Moment hierarchy for the spin-1/2 Heisenberg model on a partly bond-decorated Shastry–Sutherland lattice, J = (1, 1, −0.8)

Spins 1/2 sit on the infinite Shastry–Sutherland lattice with an extra site on each bond of one kind. Its 2D cell has twelve sites (A1 to A4, B1 to B8), and B2(0,−1) is B2 shifted by (0,−1) cells. Each cell's 18 bonds form three symmetry classes:
class 1, J₁ = 1: A1–B2, A1–B5, A2–B1, A2–B3, A3–B7, A3–B8, A4–B4, A4–B6 (making three-site paths)
class 2, J₂ = 1: A1–B1, A1–B4, A2–B2(0,−1), A2–B7(−1,0), A3–B3, A3–B6, A4–B5(1,0), A4–B8(0,1) (making three-site paths)
class 3, J₃ = −0.8: A1–A3(−1,1), A2–A4 (original bonds, making dimers)
H = Σ J Sᵢ·Sⱼ counts each bond once, with ħ = 1. Bound the ground-state energy per site, e.

Bounds and proved ranges are rounded outwards (lower ends down, upper ends up), and a tiny safety margin can shift even round values. Gaps and percentages come from the printed numbers.

Let c₁, c₂, c₃ be the means of ⟨S·S⟩ over each class. Then e = (2/3)c₁ + (2/3)c₂ − (2/15)c₃. Adding angular momenta shows −c₃ ≥ −1/4 on a bond and 2c₁ + 2c₂ ≥ −3/2 on a four-arm star (A1, B1, B2, B4, B5). Multiplying by 2/15 and 1/3 and summing gives e ≥ −0.5334.

Any state bounds e from above. These repeat a unit along the given cell vectors, perhaps with commuting or disjoint gates on top, so that interval arithmetic can evaluate them on the infinite lattice.
optimized unit | repeated by | e ≤
twelve unentangled spins | (1,0) (0,1) | −0.3666
twelve spins with 18 commuting gates exp(−iθSᶻSᶻ), one a bond, in local axes | (1,0) (0,1) | −0.4820
two 12-site clusters | (1,1) (1,−1) | −0.4633
two 12-site clusters joined by five 4-site gates | (1,1) (1,−1) | −0.4915

The matrix ⟨P†Q⟩ over any list of operators is positive semidefinite in every state. A ground state averaged over symmetries keeps its energy, so entries can be equated under translations and 8 point operations, and many vanish or coincide by spin symmetries and time reversal. Optimizing over the remaining entries, or moments, is a semidefinite program, whose dual certificate is verified in interval arithmetic. Lists are centred on A1 and B1, with 1 included, and reach is the sum of an operator's sites' distances from the centre, in bonds. For example, with A1, B2, B1 as sites 0 to 2, the matrix's real part, summed over components, includes
P \ Q | S₀ | S₁ | S₂ | iS₀×S₁ | iS₀×S₂
S₀ | 3/4 | c₁ | c₂ | −c₁ | −c₂
S₁ | c₁ | 3/4 | ⟨S₁·S₂⟩ | c₁ | 0
S₂ | c₂ | ⟨S₁·S₂⟩ | 3/4 | 0 | c₂
iS₀×S₁ | −c₁ | c₁ | 0 | 3/8 − (1/2)c₁ | (1/2)⟨S₁·S₂⟩
iS₀×S₂ | −c₂ | 0 | c₂ | (1/2)⟨S₁·S₂⟩ | 3/8 − (1/2)c₂

rung | operators added (how many at each centre) | moments | e ≥ | relative gap to −0.4915 | uncertified c₁, c₂, c₃ | seconds
1 | Sᵢ to reach 1 (6+3) | 10 | −1.1001 | 124% | −0.750, −0.750, 0.750 | <0.1
2 | Sᵢ to reach 3 (28+23) | 79 | −1.1001 | 124% | −0.750, −0.750, 0.750 | <0.1
3 | Sᵢ·Sⱼ on bonds to reach 4 (16+11) | 121 | −0.7001 | 42% | −0.500, −0.500, 0.250 | <0.1
4 | Sᵢ×Sⱼ on bonds to reach 5 (30+23) | 342 | −0.5357 | 9.0% | −0.385, −0.384, 0.173 | 0.1
5 | rank-2 SᵢSⱼ on bonds to reach 4 (16+11) | 342 | −0.5357 | 9.0% | −0.385, −0.384, 0.173 | 0.1
6 | products of spins two steps apart to reach 3 (72+33) | 1025 | −0.5079 | 3.3% | −0.365, −0.364, 0.164 | 0.8
7 | three-spin products to reach 3 (72+36) | 1345 | −0.5023 | 2.2% | −0.360, −0.360, 0.170 | 2
8 | Sᵢ to reach 5 (69+68); Sᵢ×Sⱼ on bonds to reach 6 (31+27); products of spins two steps apart to reach 5 (174+138) | 4308 | −0.5011 | 2.0% | −0.359, −0.359, 0.167 | 29
Rank 2 is the symmetric traceless part of the tensor product, and pairs two steps apart get all three products. Three-spin products live on connected triples, as Sᵢ(Sⱼ·Sₖ) and Sᵢ·(Sⱼ×Sₖ). The levels of a four-arm star require 2c₁ + 2c₂ ≥ −1.5, but rungs 1, 2, 3, 4 and 5 have −3.000, −3.000, −2.000, −1.538 and −1.538. Rung 6 has −1.458.

Starting from rung 7's −0.5023, each group of operators is either dropped or extended by one shell, and the extensions' gains were used to choose rung 8:
operators | e ≥ if dropped | next reach (how many) | moments | e ≥ if extended
Sᵢ | −0.5063 | 4 (49+41) | 1813 | −0.5022
Sᵢ·Sⱼ on bonds | −0.5026 | 5 (30+23) | 1534 | −0.5023
Sᵢ×Sⱼ on bonds | −0.5085 | 6 (31+27) | 1401 | −0.5023
rank-2 SᵢSⱼ on bonds | −0.5023 | 5 (30+23) | 1534 | −0.5023
products of spins two steps apart | −0.5051 | 4 (132+105) | 2588 | −0.5013
three-spin products | −0.5079 | not run | – | –
Dropping Sᵢ×Sⱼ on bonds costs most, 0.0062 or 57% of that rung's gap. Of the extensions that were run, that of products of spins two steps apart gains most, 0.001 or 9.3% of that rung's gap. Adding Sᵢ·Sⱼ on bonds gained 0.4 at first, but only 0.0003 of that is lost by dropping them now.

Rung 8 raises the −0.5334 worked out above to −0.5011, with a separate certificate that isn't printed. So −0.5011 ≤ e ≤ −0.4915, which is 0.1249 to 0.1345 below the unentangled state's −0.3666. Quantum Monte Carlo on 768 sites at temperature 1/40 gives an uncertified −0.4946 ± 0.0001, 68% of the way from the lower bound to the upper. Minimizing and maximizing a mean under rung 7 and e ≤ −0.4915 bounds it too.
symmetry-averaged mean | rung 8, uncertified | best trial state | proved range
c₁ | −0.359 | −0.354 | −0.425 to −0.280
c₂ | −0.359 | −0.353 | −0.425 to −0.280
c₃ | 0.167 | 0.150 | 0.077 to 0.224
S·S on A1–B7(−1,1) (2 steps) | −0.193 | not run | −0.271 to −0.104
S·S on A1–A2 (2 steps) | 0.175 | not run | 0.105 to 0.221
S·S on A1–B3(0,1) (3 steps) | −0.183 | not run | −0.295 to −0.030
S·S on A1–B7(−1,0) (3 steps) | −0.179 | not run | not run
S·S on A1–A3(−1,0) (4 steps) | 0.155 | not run | not run

At other values of the spin S, rung 7 and a state with commuting gates, its repeating unit and angles chosen afresh for each row, give these bounds, beside the rung's uncertified means, all divided by S²:
S | e/S² ≥ | e/S² ≤ | relative gap | c₁ | c₂ | c₃ | S·S on A1–B7(−1,1)
1 | −1.7264 | −1.6795 | 2.8% | −1.21 | −1.21 | 0.82 | −0.88
3/2 | −1.6354 | −1.6048 | 1.9% | −1.14 | −1.14 | 0.88 | −0.92
2 | −1.5915 | −1.5688 | 1.4% | −1.10 | −1.10 | 0.91 | −0.94
5/2 | −1.5657 | −1.5477 | 1.2% | −1.08 | −1.08 | 0.92 | −0.95
3 | −1.5487 | −1.5338 | 0.97% | −1.07 | −1.07 | 0.94 | −0.96